Bounds on the charge gap of 2,3-naphthoquinodimethane in the Pariser–Parr–Pople model

The molecule is C₁₂H₁₀, with the SMILES C=C1C=C2C=CC=CC2=CC1=C. Its 12 carbons, numbered in that order, have one π orbital each, and the 13 bonds are 1–2–…–12, 2–11 and 4–9. The Hamiltonian is H = −t Σ hᵢⱼ + U Σ nᵢ↑nᵢ↓ + Σ Vᵢⱼ(nᵢ − 1)(nⱼ − 1), where hᵢⱼ = Σσ (c†ᵢσ cⱼσ + h.c.) hops along a bond. Here t = 2.4 eV and U = 11.26 eV. The geometry is idealized as flat, with bonds of 1.4 Å, regular rings and radial bonds from the rings. The last sum has each pair of atoms once. At r Å apart, Vᵢⱼ is Ohno's form U/√(1 + (Ur/14.4)²) rounded to 0.01 eV, which at the shortest distances gives 7.59 eV at 1.40 Å, 5.25 eV at 2.425 Å and 4.68 eV at 2.80 Å.

E(N) is the lowest energy of this finite lattice model with N π electrons and any spin. We bound Δ = E(13) + E(11) − 2E(12), the model's ionization energy less its electron affinity.

Bounds are rounded outwards (lower ones down, upper ones up). Differences and percentages come from the printed numbers.

The Hückel levels are ±5.6881, ±4.4244, ±3.2881, ±2.8065, ±2.0244 and ±0.4065 eV, so 12 free electrons close a shell below a gap of 0.8130 eV. Atom by atom, the frontier orbitals are (0.49, 0.08, −0.39, −0.15, 0.22, 0.19, −0.19, −0.22, 0.15, 0.39, −0.08, −0.49) at −0.4065 eV and (0.49, −0.08, −0.39, 0.15, 0.22, −0.19, −0.19, 0.22, 0.15, −0.39, −0.08, 0.49) at 0.4065 eV. The interaction alone is least for occupations such as 111111111110, 111111111111 and 211111111111, with 11, 12 and 13 electrons. The graph is bipartite, so particle–hole symmetry gives E(13) = E(11) + 11.26 eV.

energy | N = 11 | N = 12 | N = 13 | second difference
free electrons | −36.8695 | −37.2760 | −36.8695 | 0.8130
least interaction energy | 0 | 0 | 11.26 | 11.26
best determinant found (upper bounds) | −27.587 | −25.272 | −16.327 | 6.630
Lanczos vector (upper bounds) | −29.156 | −26.827 | −17.896 | 6.602

The Lanczos vectors have spins 1/2, 0 and 1/2. To prove Δ > 0, lower bounds on E(11) and E(13) must add up to more than 2×(−26.827) = −53.654 eV. For each N we minimize ⟨H⟩ over moments for which ⟨A†B⟩ is a positive semidefinite matrix and ⟨A†(Σnᵢ − N)⟩ = 0, averaging over the symmetry (1↔12, 2↔11, 3↔10, 4↔9, 5↔8, 6↔7), and verify the dual solution in interval arithmetic. For N = 11 and 13 every multiplet has a member with total Sᶻ = ½, so that is fixed too. Rung 0 draws A and B from 1, cᵢσ, nᵢ, nᵢ↑nᵢ↓, cᵢ↑cᵢ↓ and the spins Sᵢ, and each later rung adds a family, all together with adjoints, spin-rotated images and i ↔ j.

rung | added | most moments | seconds | E(11) ≥ | E(12) ≥ | E(13) ≥ | Δ ≥ | Δ ≤
0 | – | 468 | 0.7 | −38.656 | −37.276 | −27.396 | −12.398 | 27.500
1 | nᵢ↓cᵢ↑ on the 12 atoms | 672 | 1.0 | −34.757 | −32.216 | −23.497 | −4.600 | 17.380
2 | c†ᵢσ cⱼσ′ and cᵢσ cⱼσ′ on the 13 bonds | 1974 | 17 | −31.510 | −29.001 | −20.250 | 1.894 | 10.950
3 | Sᶻᵢcⱼ↑ + S⁻ᵢcⱼ↓ on the 13 bonds | 2744 | 29 | −30.983 | −28.333 | −19.723 | 2.948 | 9.614
4 | nᵢcⱼ↑ on the 13 bonds | 4030 | 130 | −30.538 | −27.911 | −19.278 | 3.838 | 8.770

Rung 2 is the first to prove Δ > 0. By the last, 12 electrons are favoured over both 11 and 13 for every chemical potential between −26.827 + 30.538 = 3.711 and −19.278 + 26.827 = 7.549 eV. From rung 2 on, the interaction provably widens the free gap of 0.8130 eV. The last brackets on the three energies are 1.382, 1.084 and 1.382 eV wide, which makes that on Δ 4.932 eV wide, or 75% of the trial states' |Δ|.

Rung 3 gives these bounds when it is told less about the sector.

rung 3 with | E(11) ≥ | E(12) ≥ | E(13) ≥ | Δ ≥ | Δ ≤
no condition on Sᶻ | −31.109 | −28.333 | −19.849 | 2.696 | 9.614
only ⟨Σnᵢ⟩ = N | −31.109 | −28.333 | −19.849 | 2.696 | 9.614

These are some of the last rung's uncertified moments, with the symmetry-averaged trial states' in brackets.

moment | N = 11 | N = 12 | N = 13
⟨n₁⟩ | 0.814 (0.789) | 1.000 (1.000) | 1.187 (1.211)
⟨n₂⟩ | 1.000 (1.028) | 1.000 (1.000) | 1.000 (0.972)
⟨n₃⟩ | 0.874 (0.844) | 1.000 (1.000) | 1.126 (1.156)
⟨n₄⟩ | 0.985 (0.984) | 1.000 (1.000) | 1.015 (1.016)
⟨n₅⟩ | 0.920 (0.944) | 1.000 (1.000) | 1.080 (1.056)
⟨n₆⟩ | 0.908 (0.912) | 1.000 (1.000) | 1.092 (1.089)
Σ⟨nᵢ↑nᵢ↓⟩ | 1.746 (1.937) | 2.110 (2.197) | 2.746 (2.937)

For the plain Hubbard model on the same graph, in units of t, rung 2 gives:

model | E(11) | E(12) | E(13) | Δ ≥ | trial Δ | Δ ≤
Hubbard, U = 1t | [−13.270, −13.064] | [−13.028, −12.784] | [−12.270, −12.064] | 0.028 | 0.440 | 0.928
Hubbard, U = 2t | [−11.754, −11.165] | [−11.140, −10.518] | [−9.754, −9.165] | −0.472 | 0.706 | 1.950
Hubbard, U = 4t | [−9.696, −8.463] | [−8.427, −7.250] | [−5.696, −4.463] | −0.892 | 1.574 | 3.928